Zero-point energy of ²⁸Si¹²C from local energies

The ³Π state of ²⁸Si¹²C, not rotating and with electron spin ignored, is modelled in cm⁻¹ on the whole line by

H = −11.56 d²/dx² + V, V = 20980y² + 5600y³ + 1700y⁴, y = 1 − e⁻ˣ < 1.

Here x = 2.4(r − 1.713) for a bond length r in Å, and the reduced mass 8.3979 u gives the kinetic coefficient K = 11.56. V was fitted to B3LYP/def2-TZVPP energies from 1.49 to 2.08 Å (rms error 7 cm⁻¹ about its unrounded minimum) and made to keep a single well outside that range; the rounded numbers define H.

Enclose the lowest eigenvalue E₀, and test the spectroscopic formulas for ²⁸Si¹²C against it. All claims are about this model, not about experiment.

Bounds, including any figure marked "at least", are rounded outwards (lower ones down, upper ones up). Slacks and percentages come from the printed numbers.

Expanding, V = 20980(x² − 0.7331x³ + 0.264x⁴ + …). Perturbation theory then gives levels Y₀₀ + ωₑ(v + ½) − ωₑxₑ(v + ½)², with ωₑ = 2√(11.56·20980) = 984.94426, ωₑxₑ = 7.07081 and Dunham's constant Y₀₀ = −0.21460.

A Morse curve D(y − η)² has levels (2v + 1)√(KD)(1 − η) − K(v + ½)². With D = 16461 and η = −0.0047, V minus that curve is about −0.3636 − 154.7y + 4519y² + 5600y³ + 1700y⁴, which is at least −1.67 (lowest at y = 0.017). So

E₀ ≥ √(11.56·16461)·1.0047 − 11.56/4 − 1.67 ≥ 433.7.

For A = d/dx + W(y), H = K A†A + U with U = V − KW² + K(1 − y)dW/dy, so E₀ ≥ min U. A linear W repeats the Morse comparison. A term wy² in W would cancel the 5600y³ at w ≈ 5.69, and keeps U bounded below for |w| < √(1700/11.56) = 12.1. Take

W = −0.3665 + 42.55y + 5.67y²,
U ≈ 490.325 − 0.241y − 32.45y² + 22.1y³ + 1328y⁴.

U has minima 490.122 at y = −0.115 and 490.129 at y = 0.106, so E₀ ≥ 490.12. That removes 99% of the Morse bound's slack. It is still 0.38 under the best upper bound below, 490.496250. In an uncertified grid solution the discarded K⟨A†A⟩ accounts for 0.00085 cm⁻¹, and the rest is the mean of U above the bound.

From above, take φ = exp(−42.3x − 42.6e⁻ˣ). Integrating by parts, 85.2⟨yⁿ⁺¹⟩ = (0.6 − n)⟨yⁿ⟩ + n⟨yⁿ⁻¹⟩, so ⟨y⟩ = 0.007042, ⟨y²⟩ = 0.01170403, ⟨y³⟩ = −2.701×10⁻⁵ and ⟨y⁴⟩ = 0.0004129. The kinetic energy is 11.56·42.3/2, and

E₀ ≤ ⟨H⟩ ≈ 244.4940 + 245.5505 − 0.1512 + 0.7019, at most 490.596.

The local energy Hφ/φ ≈ 491.42 − 197y + 1.374y² + 5600y³ + 1700y⁴ has variance σ² = 295.36. Also V ≥ 16640(y + 0.014)² − 16, which puts E₁ above 1292. Temple's inequality, E₀ ≥ ⟨H⟩ − σ²/(E₁ − ⟨H⟩), then lowers ⟨H⟩ by 295.36/(1292 − 490.596) ≈ 0.3686, to E₀ ≥ 490.226.

Now multiply φ by a polynomial F(y). Any positive ψ gives Barta's bound E₀ ≥ min Hψ/ψ, which is the factorization with W = −ψ′/ψ; a linear program chooses F for it. Temple's bound uses the F of lowest energy (Ritz's). Each slack is the distance below 490.496250, relative to the anharmonic shift |E₀ − ωₑ/2| = 1.98.

degree ≤ | Barta | slack | Temple | slack | Ritz (upper) | time
0 | −20126.1 | 1040000% | 490.226 | 14% | 490.596 | 300 ms
2 | −8156.8 | 437000% | 490.24 | 13% | 490.592 | 400 ms
4 | −1348.6 | 92900% | 490.4948 | 0.073% | 490.49649 | 500 ms
6 | 488.8 | 86% | 490.496227 | 0.0012% | 490.496253 | 700 ms
8 | 490.4909 | 0.27% | 490.496248 | 0.00010% | 490.496250 | 1.3 s

Barta's certificate for degree ≤ 6 is F = 1 + 0.068y + 0.087y² − 1.903y³ − 0.391y⁴ + 2.705y⁵ + 2.854y⁶. Its local energy dips to 489.08 at y = −2.281, 489.12 at y = −0.631, 488.87 at y = −0.088 and 488.85 at y = 0.119, while φ has an rms width of 0.11 in y. Sturm's theorem shows that neither F nor (H − 488.8)(Fφ)/φ has a root with y ≤ 1.

Barta's bound passes Temple's for φ alone at degree 8. For ²⁸Si¹²C the best enclosure is 490.496248 ≤ E₀ ≤ 490.496250 cm⁻¹. Hence ωₑ/2 = 492.47 is too high by at least 1.9, ωₑ/2 − ωₑxₑ/4 = 490.704 is too high by at least 0.20 and ωₑ/2 − ωₑxₑ/4 + Y₀₀ = 490.48983 is too low by at least 0.0064.

Gaps and ratios use the printed bounds unless stated. Intermediate decimals and uncertified values are each rounded from full precision. The final lower bound is the table's at degree 8, and the worked certificates are lower rungs.